One biased qubit and two modes with anisotropic and longitudinal coupling

With Pauli matrices X, Y, Z and untruncated oscillators a and b, in units of a's quantum,
H = 0.5X + a†a + 0.5b†b + [(0.6X − 0.3iY)a† + h.c.] + Z(b + b†).
Bound the ground energy E from below, by sums of squares and by constraints on the ground state's moments.

Bounds are rounded outwards (lower ones down, upper ones up). Gaps and percentages come from the printed numbers, unless stated otherwise.

H is real. A Ritz state with up to 20 quanta gives E ≤ −2.1361304, which is S ≈ 1.64 below the uncoupled level at −0.500. Dropping the squares A†A with A = 0.6X − 0.3iY + a and 0.5A†A with A = 2Z + b leaves −2.45 + 0.5X − 0.36Z, so E ≥ −3.0662, a gap of 0.57 S.

Any other squares A†A may be dropped too, if what remains acts on the qubit alone. Letting A combine a, a†, b, b† and qubit operators of the same symmetry gives −2.6597, closing 44% of that gap. Further terms in A, the best pair first, with the runners-up in brackets:
iYa and iYa†: −2.2622, 86% closed (in their place, the pair with iYb would reach about −2.2622 and that with Xb −2.4386).
Xb and Xb†: −2.1780, 95% closed (in their place, the pair with Xa would reach about −2.2209 and that with Zb −2.2364).
Xa and Xa†: −2.1713, 96% closed (in their place, the pair with Za would reach about −2.1722 and that with iYb −2.1742).
Zb and Zb†: −2.1613, 97% closed (in their place, the pair with iYb would reach about −2.1631 and that with Za −2.1704).

Pruned and rounded, such a certificate is H = R + Σ Qᵢⱼvᵢ†vⱼ, with Q positive semidefinite and given by its lower triangle:
v = (iY, Z, a, a†, b, b†, iYa, iYa†, Xb, Xb†),
Q = [0.655; 0.263, 1.442; −0.17, −0.062, 0.233; 0.13, 0.062, −0.046, 0.029; 0.074, 0.606, −0.004, 0.018, 0.3; 0.011, 0.087, −0.018, 0.004, 0.008, 0.028; −0.015, 0.346, 0.116, −0.009, 0.013, 0.113, 0.689; 0.015, 0.254, −0.009, 0.005, 0.113, 0.013, 0.046, 0.049; −0.28, 0.007, 0.009, −0.051, 0.013, 0.01, 0.009, 0.018, 0.155; −0.027, −0.056, 0.051, −0.009, −0.01, −0.013, −0.018, −0.009, −0.008, 0.017].
Expanding reproduces H's terms with oscillators, for example:
Xa: 0.346 + 0.254 = 0.6
iYa: 0.17 + 0.13 = 0.3
Zb: 0.28 + 0.027 + 0.606 + 0.087 = 1
a†a: 0.233 + 0.029 + 0.689 + 0.049 = 1
b†b: 0.3 + 0.028 + 0.155 + 0.017 = 0.5
a: −0.015 + 0.015 = 0
Za: −0.062 + 0.062 = 0
iYb: −0.074 + 0.011 + 0.007 + 0.056 = 0
a²: −0.046 + 0.046 = 0
ab: −0.018 + 0.018 = 0
What remains is R = −2.22, so E ≥ −2.22. This short version closes 91% of the first gap.

Allowing every A that is linear in the oscillators is the same as minimizing ⟨H⟩ over moments of degree 2 with all ⟨A†A⟩ ≥ 0, and gives −2.1613. An eigenstate also has ⟨[H, O]⟩ = 0, which that optimum violates. Of the most violated cases, these four gain most, with shares from unrounded bounds:
[H, Zb] = −1 − iYb − 0.5Zb − 0.6(Xab − Xa†b) − 1.2i(Yab + Ya†b) has the mean 0.19. Imposed alone, it closes 61% of what is left.
[H, Xb] = iY − 0.5Xb + 0.6(Zab − Za†b) + 2i(Yb² + Yb†b) has the mean −0.065. Imposed alone, it closes 2.0% of what is left.
[H, iYa] = −0.3 − 0.6Z − iYa − Za − 1.2(Za² + Za†a) + 2(Xab + Xb†a) has the mean −0.029. Imposed alone, it closes under 1% of what is left.
[H, iYb] = X − 0.5iYb − Zb − 1.2(Zab + Za†b) + 2(Xb² + Xb†b) has the mean −0.097. Imposed alone, it closes under 1% of what is left.
A ground state has ⟨O†[H, O]⟩ ≥ 0 as well, since O cannot lower its energy. The cases that limit the fourth moments are
O = a²: ⟨1.2Xa†²a − 0.6iYa†²a + 2a†²a²⟩ ≤ 0.
O = ab: ⟨Za†b†a + 0.6Xa†b†b − 0.3iYa†b†b + 1.5a†b†ab⟩ ≤ 0.
O = b²: ⟨2Zb†²b + b†²b²⟩ ≤ 0.

In the table O runs over the products whose commutator fits the degree, and ⟨Oᵢ†[H, Oⱼ]⟩ is a positive matrix.
constraints | moments | lower bound | gap/S | time
degree 2: squares | 32 | −2.1613 | 0.015 | 10 ms
and [H, O] | 32 | −2.1400 | 0.0024 | 10 ms
and O†[H, O] | 32 | −2.1400 | 0.0024 | 20 ms
degree 4: squares alone | 145 | −2.1613 | 0.015 | 50 ms
and O†[H, O] for O = a², ab, b² | 145 | −2.1382 | 0.0013 | 40 ms
and [H, O] | 145 | −2.13647 | 2.1e-4 | 50 ms
and O†[H, O] | 145 | −2.1361336 | 2.0e-6 | 90 ms
Squares of degree 4 alone gain nothing, as their quartic terms cannot cancel. The solver's residuals are bounded with the ground state's ‖aᵏψ‖ ≤ 0.9ᵏ and ‖bᵏψ‖ ≤ 2ᵏ, which follow from taking those powers for O. Maximizing ⟨H⟩ under the last row's constraints gives E ≤ −2.053 with no trial state.

With ⟨H⟩ held below the Ritz bound, the sixth row encloses these moments of the equal mixture of ground states:
moment | first row's optimum (uncertified) | proved
⟨X⟩ | −0.183 | [−0.162, −0.160]
⟨Xa⟩ | −0.136 | [−0.1244, −0.1236]
⟨iYa⟩ | −0.094 | [−0.102, −0.100]
⟨Zb⟩ | −1.851 | [−1.861, −1.856]
⟨a²⟩ | 0.053 | [0.0438, 0.0442]
⟨a†a⟩ | 0.043 | [0.0227, 0.0234]
⟨b†b⟩ | 3.616 | [3.68, 3.71]